Pairing of 14 active neutrons in the sd and f7/2 orbits above ¹⁶O: quasi-spin bounds

Above a frozen core, the model keeps four levels (d5/2, s1/2, d3/2, f7/2) at ε = 0, 0.9, 5.1, 10 MeV, with room for 3, 1, 2, 4 time-reversed pairs. Of the 14 neutrons, one in d3/2 and one in f7/2 stay unpaired (seniority 2), and their fixed energy 15.1 is left out. With p_j pairs in level j, and S₊ = Σ S_j₊ creating a pair in any state,
H = 1.8 p₂ + 10.2 p₃ + 20 p₄ − G S₊S₋, G = 3 MeV.
Bound the lowest energy E in this sector.

Bounds are rounded outwards (lower ones down, upper ones up), and the terms that go into them to the safe side. Gaps come from the printed numbers, unless stated otherwise.

Blocking leaves Ω = 3, 1, 1, 3 places for 6 pairs. The levels are quasi-spins 3/2, 1/2, 1/2, 3/2, with S_j₊S_j₋ = p_j(Ω_j − p_j + 1). The Fermi sea p = (3, 1, 1, 1) gives E ≤ 32 − 3·(3·1 + 1·1 + 1·1 + 1·3) = 8. The total quasi-spin is ≤ 4, so its Casimir gives S₊S₋ ≤ 6·3 = 18 and E ≥ 32 − 3·18 = −22. The state φ that attains 18 fills each level to 3/4, and has energy (3/4)·72 − 54 ≤ 0.00.

Hole pairs as bosons. The full levels have Σ 2ε_jΩ_j = 72, and S₊S₋ = S₋S₊ + 4. Since Ω_j − p_j ≥ S_j₋S_j₊/Ω_j, Cauchy–Schwarz shows that each of the 2 missing pairs takes away at most z, for any z > 20 with G Σ Ω_j/(z − 2ε_j) ≤ 1. At z = 36.342 that sum is 3·(3/36.342 + 1/34.542 + 1/26.142 + 3/16.342) < 1, so E ≥ 72 − 12 − 2·36.342 ≥ −12.69.

Cauchy–Schwarz. Here the hole ordering S₊S₋ = S₋S₊ + 4 does better. With weights w = 0.301, 0.107, 0.152, 0.44 of sum 1, S₋S₊ ≤ Σ S_j₋S_j₊/w_j, so H ≥ Σ f_j(p_j) − 12 with convex f_j:
f₁ = −(3/0.301)(p + 1)(3 − p), increments −9.97, 9.97, 29.90
f₂ = 1.8 p − (3/0.107)(p + 1)(1 − p), increments 29.84
f₃ = 10.2 p − (3/0.152)(p + 1)(1 − p), increments 29.94
f₄ = 20 p − (3/0.44)(p + 1)(3 − p), increments 13.18, 26.82, 40.45
The 6 smallest increments end at 29.90 (next: 29.94) and give p = (3, 1, 0, 2), so E ≥ 0 + 1.8 − 19.737 + 19.545 − 12 ≥ −10.40.

Two-level pieces. Write H as a sum of three pieces, each with one step of the spectrum and a share of G, so that E is at least the sum of their minima. With q pairs above level k, a piece is tridiagonal in q, for two quasi-spins that Perron–Frobenius makes maximal.
k | piece | quasi-spins | q | lowest ≥
1 | 1.8 q − 0.21 S₊S₋ | 3/2, 5/2 | 3 to 5 | 2.380
2 | 8.4 q − 1.2 S₊S₋ | 2, 2 | 2 to 4 | 0.705
3 | 9.8 q − 1.59 S₊S₋ | 5/2, 3/2 | 1 to 3 | −9.821
Piece 1 has diagonal (2.88, 4.68, 7.32) and off-diagonal −0.21·(√24, √20). Shifted by −2.380, its pivots are 0.500, 0.183, 0.13 > 0.
Piece 2 has diagonal (4.8, 10.8, 21.6) and off-diagonal −1.2·(√24, √24). Shifted by −0.705, its pivots are 4.10, 1.66, 0.018 > 0.
Piece 3 has diagonal (−2.92, 0.52, 10.32) and off-diagonal −1.59·(√20, √24). Shifted by 9.821, its pivots are 6.90, 3.01, 0.012 > 0.
Summing all three, E ≥ −6.74.

Barta. No off-diagonal element of H is positive, so E is at least the least local energy Hψ/ψ of any ψ > 0. With the amplitude Π x_j^p_j on each placement of the 6 pairs, Hψ/ψ = Σ 2ε_j p_j − G[6 + (Σ p_j/x_j)(Σ (Ω_j − p_j) x_j)]. For x = 1, 0.948, 0.728, 0.449, the five lowest of the 8 fillings p and the highest are
(3, 0, 0, 3): 60 − 3·(6 + 9.6816·1.676) ≥ −6.68
(2, 1, 0, 3): 61.8 − 3·(6 + 9.737·1.728) ≥ −6.68
(1, 1, 1, 3): 72 − 3·(6 + 10.11·2) ≥ −6.66
(3, 1, 1, 1): 32 − 3·(6 + 7.656·0.898) ≥ −6.63
(2, 0, 1, 3): 70.2 − 3·(6 + 10.056·1.948) ≥ −6.57
(2, 1, 1, 2): 52 − 3·(6 + 8.883·1.449) ≥ −4.62
So E ≥ −6.68.

The projected BCS state (S₁₊ + 0.95 S₂₊ + 0.7 S₃₊ + 0.43 S₄₊)⁶|blocked⟩/6! has a squared norm of about 0.565, the t⁶ coefficient of (1 + t)³ (1 + 0.9025 t) (1 + 0.49 t) (1 + 0.1849 t)³. It has ⟨p⟩ ≈ 2.68, 0.883, 0.795, 1.64 and, from unrounded values, Σ 2ε_j⟨p_j⟩ ≤ 42.4733 and ⟨S₊S₋⟩ ≥ 16.12514, so E ≤ 42.4733 − 3·16.12514 ≤ −5.902. Barta's least and greatest local energies Hψ/ψ for a converged ψ > 0 (8 components, 10 ms) give −5.913 ≤ E ≤ −5.912, with ⟨p⟩ ≈ 2.68, 0.883, 0.793, 1.64. That upper bound is a gain of 13.912 MeV on the sea, of which this projected state misses 0.072%.

The column G = 3 gives the gap from each lower bound above to −5.912, as a share of that gain. The other two use their own gains, and retuned, unrounded bounds.
method | G = 0.75 | G = 3 | G = 12 | time
Casimir | 820% | 116% | 21% | <1 ms
bosons | 134% | 49% | 15% | 70 ms
Cauchy–Schwarz | 1.6% | 32% | 24% | 40 ms
two-level pieces | 57% | 6.0% | 0.25% | 20 ms
Barta | 32% | 5.5% | 0.23% | 10 ms